Two electrons in B₂H₂¹⁰⁺, with neighbouring nuclei 0.4 bohr apart

Nuclei of charges 5, 1, 5 and 1 are fixed in order round a rhombus of side 0.4 bohr, starting at a 120° corner. In atomic units and in the continuum, an electron has h = −∇²/2 − Σ Zₖ/rₖ. Bound the lowest level E of H = h₁ + h₂ + 1/r₁₂.

Final and intermediate bounds are rounded outwards (lower ones down, upper ones up). Gaps come from the printed bounds.

1. The united atom. Sharing the kinetic energy and the repulsion as 5/12, 1/12, 5/12, 1/12 makes H an average of ions of charge 12. Their bare ground state has ⟨r₁₂⟩ = 35/192, so Bazley's projection gives E ≥ −144 + min(192/35, 54) = −4848/35 ≥ −138.52.

2. The two lowest levels e₁ and e₂ of h. With K = (κ² − ∇²)/2, each 1/rₖ is K/κ on e^(−κrₖ) and at most K/(2κ) on its K-orthogonal complement (Coulomb Sturmians). In K's inner product their normalized overlap is S = (1 + κd)e^(−κd) at distance d. So h's nth level is at least −κ²/2 if Σ Zₖ + λₙ ≤ 2κ, where λₙ is the nth largest eigenvalue of SₖₗZₗ.
At κ = 8.87, S is at most 0.1310 (d = 0.4) and 0.0154 (d = 0.4√3), and λ₁ is at most the largest row sum with the weights 1, 0.28, 1, 0.28:
nuclei 1 and 3: 5 + 5.56·0.1310 ≤ 5.729
nuclei 2 and 4: 1 + (10·0.1310 + 0.28·0.0154)/0.28 ≤ 5.694
As 12 + 5.729 ≤ 2·8.87, e₁ ≥ −8.87²/2 ≥ −39.34.
At κ = 8.09, S, rounded up by less than 0.001, is 0.167 and 0.025, and by interlacing λ₂ is at most the largest absolute row sum after subtracting 0.166 from every S:
nuclei 1 and 3: 5·0.834 + 7·0.001 = 4.177
nuclei 2 and 4: 0.834 + 10·0.001 + 0.142 = 0.986
As 12 + 4.177 ≤ 2·8.09, e₂ ≥ −32.73. Without repulsion, E ≥ −2·39.34 = −78.68.

3. Projecting on the unknown orbital. With Δ = e₂ − e₁, the dipole sum rule limits each coordinate's variance in h's ground state to 1/(2Δ), so ⟨r₁₂⟩ ≤ √(3/Δ) for two electrons in it. Bazley's bound 2e₁ + min(√(Δ/3), Δ) rises with both levels, so their lower bounds may stand in.
E ≥ −2·39.34 + min(√(6.61/3), 6.61) ≥ −77.20.

4. A trial state. Put both electrons in (1 + s)e^(−s) at the centre of charge, with s = 7r. Its kinetic energy is (3/14)·7², its self-repulsion is (5373/12544)·7, and its potential is 7·v(s), with v = 1/s − (1/s + 19/14 + 5s/7 + s²/7)e^(−2s).
Charge 10 at distance 0.2: s = 1.4 and v ≥ 0.51048.
Charge 2 at distance 0.4√(3/4): s ≤ 2.4249 and v ≥ 0.37839.
So E ≤ (3/7)·7² − 14·(10·0.51048 + 2·0.37839) + (5373/12544)·7 ≤ −58.06.

Result: −77.20 ≤ E ≤ −58.06. Relative to the trial state's total binding, 58.06, the gaps are 139% (united atom), 35.5% (no repulsion) and 33.0% (sum rule). A Gaussian basis gives e₁ ≈ −32.83 and e₂ ≈ −20.94 (uncertified), with which step 3 would give −63.67.